The three lowest ¹Pᵉ levels of Be²⁺, with all forces screened at κ = 0.04

Two electrons move in continuous space around a fixed nucleus of charge 4. In atomic units,
H = p₁²/2 + p₂²/2 − 4exp(−0.04r₁)/r₁ − 4exp(−0.04r₂)/r₂ + exp(−0.04r₁₂)/r₁₂.
The ¹Pᵉ sector has L = 1, even parity and symmetry in the positions of 1 and 2. It has no s orbitals, so its continuum starts at E∞, the screened 2p energy of Be³⁺. Enclose its lowest levels E₁ ≤ E₂ ≤ E₃, relative to the binding energies Bₖ = E∞ − Eₖ, taking the bound on E₄ from a homotopy.

Bounds and the final ranges are rounded outwards (lower ends down, upper ends up), but Ritz values along the path to the nearest. Gaps, shortfalls and margins come from the printed numbers, unless stated otherwise.

The start. Dropping exp(−0.04r₁₂)/r₁₂ leaves H(0), two electrons in −4exp(−0.04r)/r. Counting nodes in interval arithmetic gives −1.843923586 ≤ E∞ ≤ −1.843923585. Every other orbital with l ≥ 1 lies above −0.74, and twice that exceeds E∞, so below E∞ one electron stays in 2p. Screening raises a level by between 0 and 0.16:
orbital | Coulomb | screened ≥ | Coulomb + 0.16
3p | −0.8888889 | −0.7384517 | −0.7288889
4p | −0.5000000 | −0.3570185 | −0.3400000
5p | −0.3200000 | −0.1859561 | −0.1600000
6p | −0.2222222 | −0.0982675 | −0.0622222
7p | −0.1632653 | −0.0502462 | −0.0032653
8p | −0.1250000 | −0.0234848 | 0.0350000
9p | −0.0987654 | −0.0090672 | 0.0612346
Adding E∞, the lowest ¹Pᵉ levels of H(0) are at least −2.58238 (2p3p), −2.20095 (2p4p), −2.02988 (2p5p), −1.94220 (2p6p), −1.89417 (2p7p), −1.86741 (2p8p) and −1.85300 (2p9p).

The homotopy. H(t) = H(0) + t exp(−0.04r₁₂)/r₁₂ increases with t, so a lower bound on a level holds for all later t. Each step picks a t at which level j is still under the known bound ρ on level j + 1, and bounds level j by Temple's inequality, Eⱼ ≥ ⟨H⟩ − σ²/(ρ − ⟨H⟩), for a function of 93 terms with variance σ². It starts from H(0)'s level 7, and rounds each bound down:
t | known | ⟨H(t)⟩ | σ² | new
0.78 | E₇ ≥ −1.853 | −1.853314 | 1.11e-7 | E₆ ≥ −1.85367
1 | E₆ ≥ −1.85367 | −1.863543 | 2.40e-7 | E₅ ≥ −1.86357
1 | E₅ ≥ −1.86357 | −1.887127 | 6.83e-5 | E₄ ≥ −1.89003
So the index falls from 7 to 4, and that level's Ritz value at t = 1 is −1.89001.

The lowest Ritz values along the path, in the homotopy's space of 93 terms:
t | E₁ | E₂ | E₃ | E₄ | E₅
0 | −2.58237 | −2.20094 | −2.02988 | −1.94219 | −1.89417
0.25 | −2.51211 | −2.16036 | −2.00563 | −1.92739 | −1.88519
0.5 | −2.44426 | −2.12187 | −1.98294 | −1.91375 | −1.87709
0.75 | −2.37887 | −2.08549 | −1.96183 | −1.90129 | −1.86987
1 | −2.31600 | −2.05125 | −1.94232 | −1.89001 | −1.86354

Temple and Lehmann. Take the bound on E₄ as ρ = −1.89003. No level lies between E₃ and ρ, so (H − E₃)(H + 1.89003) ≥ 0. Any ψ with ⟨H⟩ < −1.89003 and variance σ² then gives E₃ ≥ ⟨H⟩ − σ²/(−1.89003 − ⟨H⟩). Temple's bound uses the third Rayleigh–Ritz function, and Lehmann's the function that maximizes the right-hand side, among
ψ = AP(Ω) exp(−2r₁ − 0.46r₂) + AP(Ω − 2) exp(−3r₁ − 3r₂) + (1 ↔ 2),
where wⱼ = xⱼ + iyⱼ, A = w₁z₂ − z₁w₂, and each P(n) is any polynomial of degree n in r₁, r₂, r₁₂ (absent for n < 0). The table gives the Ritz upper bound, that function's variance, the two lower bounds, and the gap from Lehmann to Ritz.
Ω | terms | Ritz | σ² | Temple | Lehmann | gap/B₃ | seconds
1 | 4 | −0.707 | 0.517 | – | – | – | 0.08
2 | 10 | −1.936 | 0.0113 | −2.19 | −2.013 | 0.78 | 0.1
3 | 21 | −1.9389 | 0.0118 | −2.19 | −1.9450 | 0.062 | 0.5
4 | 38 | −1.9413 | 0.00423 | −2.024 | −1.9425 | 0.012 | 0.8
5 | 63 | −1.94217 | 8.37e-4 | −1.959 | −1.94238 | 0.0021 | 2
6 | 97 | −1.942302 | 1.06e-4 | −1.9444 | −1.942354 | 5.3e-4 | 3
7 | 142 | −1.942315 | 1.02e-5 | −1.94252 | −1.942329 | 1.4e-4 | 6
8 | 199 | −1.9423160 | 8.61e-7 | −1.942333 | −1.9423178 | 1.8e-5 | 10
Up to Ω = 1 the Ritz value exceeds −1.89003, so no lower bound is given. At Ω = 3, by the unrounded values, Lehmann gives up about 0.010 in ⟨H⟩ to cut σ² from 0.0118 to 6.29e-4. Interval arithmetic certifies −1.9423178 ≤ E₃ ≤ −1.9423160, and the upper bound gives the scale B₃ ≈ 0.09839.

A certificate of 10 terms:
ψ = (1 − 1.369r₂ + 0.6175r₂² + 0.005953r₁r₁₂ − 0.1025r₂³ + 0.001669r₁r₂² − 0.003239r₁r₂r₁₂ + 0.005289r₂⁴ − 0.0002186r₁r₂³ + 0.0003137r₁r₂²r₁₂) A exp(−2r₁ − 0.46r₂) + (1 ↔ 2)
has ⟨H⟩ ≈ −1.907883 and σ² ≈ 6.22e-4. Subtracting 6.22e-4/0.017853 gives E₃ ≥ −1.94273, which is 0.0042 B₃ short of the upper bound. Refitting without each term in turn, with unrounded coefficients, multiplies the shortfall by 2.8, 2.9, 3.8, 1.2, 6.0, 1.1, 1.2, 10, 1.1, 1.2.

Where the slack in E₃ is. By quadrature, each range of the larger distance holds these shares of the Ritz function's probability and variance:
max(r₁, r₂) | probability at Ω = 6 | σ² at Ω = 3 | σ² at Ω = 6
below 0.5 | < 0.1% | 6.6% | 33.8%
0.5 to 2 | 1.0% | 80.4% | 48.0%
2 to 10 | 22.1% | 11.4% | 13.3%
10 to 30 | 76.9% | 1.6% | 4.4%
above 30 | < 0.1% | < 0.1% | 0.5%

Level 2. The lower bound on E₃, rounded down, now serves as ρ = −1.943, with
ψ = AP(Ω) exp(−2r₁ − 0.75r₂) + AP(Ω − 2) exp(−3r₁ − 3r₂) + (1 ↔ 2).
Ω | terms | Ritz | σ² | Temple | Lehmann | gap/B₂ | seconds
1 | 4 | −1.995 | 0.102 | −4.0 | −2.31 | 1.5 | 0.1
2 | 10 | −2.05069 | 9.98e-4 | −2.0600 | −2.0533 | 0.013 | 0.2
3 | 21 | −2.05123 | 7.98e-5 | −2.05197 | −2.05150 | 0.0013 | 0.5
4 | 38 | −2.051253 | 3.83e-6 | −2.051289 | −2.051279 | 1.3e-4 | 0.9
5 | 63 | −2.05125379 | 1.07e-6 | −2.0512637 | −2.0512589 | 2.5e-5 | 2
6 | 97 | −2.05125385 | 2.23e-7 | −2.0512560 | −2.0512549 | 5.1e-6 | 3
7 | 142 | −2.05125386 | 3.04e-8 | −2.05125415 | −2.05125399 | 6.3e-7 | 6
At Ω = 2, by the unrounded values, Lehmann gives up about 5.8e-4 in ⟨H⟩ to cut σ² from 9.98e-4 to 3.30e-4. So −2.05125399 ≤ E₂ ≤ −2.05125386, and the upper bound gives the scale B₂ ≈ 0.2073.

A certificate of 9 terms:
ψ = (1 − 1.3r₂ − 0.076r₁₂ + 0.3r₂² + 0.0028r₁r₂ − 0.0043r₁r₁₂ + 0.0084r₁₂² − 0.0095r₂³ + 0.00028r₁r₂r₁₂) A exp(−2r₁ − 0.75r₂) + (1 ↔ 2)
has ⟨H⟩ ≈ −2.05112 and σ² ≈ 2.18e-4. Subtracting 2.18e-4/0.10812 gives E₂ ≥ −2.0532, which is 0.0094 B₂ short of the upper bound. Refitted without each term in turn, the shortfall grows by factors of 3.5, 4.6, 4.4, 3.3, 1.0, 1.0, 3.4, 1.4, 1.0.

Uncertified moments of three trial functions for E₂, where a cusp is the mean logarithmic slope of ψ/A at contact:
function | Ritz, Ω = 2 | Lehmann, Ω = 2 | Ritz, Ω = 7
⟨r₁⟩ = ⟨r₂⟩ | 4.279 | 4.373 | 4.169
⟨r₁₂⟩ | 7.454 | 7.632 | 7.240
⟨1/r₁₂⟩ | 0.1627 | 0.1560 | 0.1674
cusp in r₁ (Kato's value: −2) | −2.000 | −2.002 | −2.000

Level 1. The lower bound on E₂, rounded down, now serves as ρ = −2.052, with
ψ = AP(Ω) exp(−2r₁ − 1.3r₂) + AP(Ω − 2) exp(−3r₁ − 3r₂) + (1 ↔ 2).
Ω | terms | Ritz | σ² | Temple | Lehmann | gap/B₁ | seconds
0 | 1 | −2.146 | 0.330 | −5.7 | −5.7 | 7.5 | 0.07
1 | 4 | −2.309 | 0.0124 | −2.358 | −2.327 | 0.038 | 0.1
2 | 10 | −2.31579 | 5.79e-4 | −2.3180 | −2.31622 | 9.1e-4 | 0.2
3 | 21 | −2.315991 | 2.52e-5 | −2.316087 | −2.316002 | 2.3e-5 | 0.6
4 | 38 | −2.31599558 | 3.14e-7 | −2.3159968 | −2.31599617 | 1.2e-6 | 0.9
So −2.31599617 ≤ E₁ ≤ −2.31599558, and the upper bound gives the scale B₁ ≈ 0.4721.

A certificate of 8 terms:
ψ = (r₂ + 1.1r₁ − 0.32r₁r₂ + 0.11r₂r₁₂ − 0.031r₁₂² + 0.079r₂³ − 0.018r₁r₂² + 0.044r₁r₂r₁₂) A exp(−2r₁ − 1.3r₂) + (1 ↔ 2)
has ⟨H⟩ ≈ −2.315932 and σ² ≈ 6.37e-5. Subtracting 6.37e-5/0.263932 gives E₁ ≥ −2.31618, which is 3.9e-4 B₁ short of the upper bound. Refitted without each term in turn, the shortfall grows by factors of 68, 26, 6.3, 6.3, 2.1, 87, 1.3, 6.1.

What mattered for E₁. With the space at Ω = 3 restricted in one way at a time, the unrounded bounds lie this far from the unrounded Ritz value at Ω = 4, in units of B₁:
restriction | terms | Ritz above | Lehmann below
full space | 21 | 9.6e-6 | 1.2e-5
without exp(−3r₁ − 3r₂) | 20 | 1.3e-5 | 1.5e-5
no r₁₂ in P | 11 | 0.0025 | 0.020
even powers of r₁₂ in P | 14 | 1.6e-4 | 0.0032
P linear in r₁₂ | 17 | 2.3e-5 | 2.6e-4
P quadratic in r₁₂ | 20 | 9.8e-6 | 1.9e-5

What the starting level buys:
start at t = 0 | steps in t | E₄ ≥ | margin over E₃'s upper bound, in B₃
E₄ ≥ −1.9422 | none | −1.9422 | 0.0012
E₅ ≥ −1.89417 | 0.89 | −1.89552 | 0.48
E₆ ≥ −1.86741 | 0.825, 1 | −1.89004 | 0.53
E₇ ≥ −1.853 | 0.78, 1, 1 | −1.89003 | 0.53

What follows. One unit of energy is about 27.211 eV, and the approximate values come from the lower ends. The last 2 columns show how far each lower bound falls short of the best upper one, divided by that level's scale.
k | Bₖ | ≈ Bₖ in eV | H(0) | Lehmann
1 | 0.47207199 to 0.47207259 | 12.8 | 0.56 | 1.2e-6
2 | 0.20733027 to 0.20733041 | 5.64 | 0.72 | 6.3e-7
3 | 0.0983924 to 0.0983943 | 2.68 | 0.89 | 1.8e-5
The fourth ¹Pᵉ level is bound by at most 0.047.